Lower bounds from spin-reflection positivity for a 15-site piece of the square lattice in the attractive Hubbard model

The sites, with one orbital each, lie on a square grid:

             1
 2   3   4   5   6
 7   8       9  10
    11  12  13
    14  15

The 18 nearest-neighbour bonds are 2–3–4–5–6, 7–8, 9–10, 11–12–13, 14–15, 1–5, 2–7, 3–8, 5–9, 6–10, 8–11, 9–13, 11–14 and 12–15. The Hamiltonian is H = −Σ tᵢⱼhᵢⱼ + U Σ nᵢ↑nᵢ↓, where hᵢⱼ = Σσ (c†ᵢσ cⱼσ + h.c.) hops along a bond. The hopping tᵢⱼ is −0.3 on the diagonals 1–4, 1–6, 2–8, 3–7, 4–8, 4–9, 5–10, 6–9, 7–11, 8–12, 9–12, 10–13, 11–15, 12–14 and 13–15, and 1 on the other bonds, with U = −8.

E(N) is the lowest energy of this finite lattice model with N electrons. We certify E(6) and its even neighbours.

Bounds are rounded outwards (lower ones down, upper ones up), unless marked ≈. Differences and percentages come from the printed numbers, and errors marked < are rounded up.

Every multiplet of 6 electrons has a state with three of each spin. Its amplitudes form a 455×455 matrix W, indexed by the up and down occupations a and b. H acts as L(W) = TW + WT + D∘W, where T is the one-body operator for three spinless fermions, ∘ multiplies entries and D(a, b) = −8a·b. So D is minus a Gram matrix.

Replacing a Hermitian W by |W| can't raise that term and changes no other, so some lowest state has W₀ ⪰ 0 (Lieb). If W ≻ 0 and L(W) ⪰ eW, then E(6) tr(W₀W) = tr(W₀L(W)) ≥ e tr(W₀W). This matrix form of Barta's bound needs only 455×455 factorizations for 207,025 amplitudes. The one-electron levels are −2.0328, −1.9169, −1.7638, −1.2225, −1.1145, −0.8511, −0.7299, −0.3923, 0.0977, 0.1705, 0.6501, 1.0369, 2.2751, 2.6310 and 3.1623. W = 1 has L(W) = 2T − 24, so the lowest three give e ≈ 2×(−5.7135) − 24 = −35.4270. The best determinant found gives −26.35913 and a converged Lanczos vector −27.19685. Errors below are measured from the latter, as shares of the correlation energy between the two, 0.83772.

The matrix exp(−βT) is a number-projected BCS state, and multiplying its entries by exp(−gD), a Gutzwiller factor, keeps it positive. With tr W² = 1 and δ = 10⁻⁷ added to the diagonal, the largest e and the Rayleigh quotient bracket E(6) (a dash is below −100):

β | g = 0 | g = 0.05 | g = 0.1 | g = 0.2 | g = 0.3
0.1 | [−31.6, −25.9] | [−32.7, −25.4] | [−33.6, −25.0] | [−34.6, −24.4] | [−35.1, −24.2]
0.2 | [−28.8, −26.68] | [−30.5, −26.30] | [−31.9, −25.7] | [−33.7, −24.9] | [−34.7, −24.4]
0.3 | [−45, −26.61] | [−28.8, −26.71] | [−30.5, −26.27] | [−32.9, −25.2] | [−34.3, −24.6]
0.5 | [–, −25.4] | [−35.7, −26.73] | [−28.5, −26.77] | [−31.6, −25.7] | [−33.5, −24.8]
1 | [–, −22.4] | [−53, −25.4] | [−32.4, −26.71] | [−29.6, −26.31] | [−32.2, −25.2]
2 | [–, −19.4] | [−64, −23.0] | [−40, −25.4] | [−31.6, −26.42] | [−31.6, −25.5]

The best lower bound here, at β = 0.5 and g = 0.1, errs by 156%, and the best upper bound, at the same point, by 51%. Lanczos vectors grown from W = 1 needn't be positive, so δ is tuned for their lower bounds.

steps | least eigenvalue of W | δ | E(6) ≥ | error | E(6) ≤ | error
4 | −0.003 | 0.03 | −29.18 | 237% | −26.777 | 50%
8 | −0.005 | 0.03 | −29.37 | 259% | −27.041 | 19%
12 | −0.008 | 0.03 | −31.37 | 498% | −27.138 | 7.0%
16 | −0.008 | 0.1 | −32.08 | 583% | −27.176 | 2.5%
24 | −5×10⁻⁴ | 0.003 | −29.68 | 296% | −27.1946 | 0.27%
32 | 3×10⁻⁵ | 0.001 | −28.93 | 207% | −27.19663 | 0.026%
48 | 10⁻⁴ | 3×10⁻⁵ | −27.32 | 15% | −27.19685 | <0.002%

After 167 Lanczos steps, W's eigenvalues begin 0.438, 0.303, 0.257, 0.221 and 0.203. With δ = 10⁻⁹ it proves −27.19687 ≤ E(6) ≤ −27.19685, in 1.7 s. Other sectors go the same way.

N | size of W | free electrons | E(N) ≥ | E(N) ≤ | E(N) − E(N − 2)
2 | 15 | −4.0656 | −9.1646 | −9.1645 | –
4 | 105 | −7.8994 | −18.2520 | −18.2519 | [−9.0875, −9.0873]
6 | 455 | −11.4270 | −27.1969 | −27.1968 | [−8.9450, −8.9448]
8 | 1365 | −13.8720 | −35.9505 | −35.9504 | [−8.7537, −8.7535]

So at N = 6 the next pair costs 0.1911 to 0.1915 more than the last, against 1.0826 for free electrons.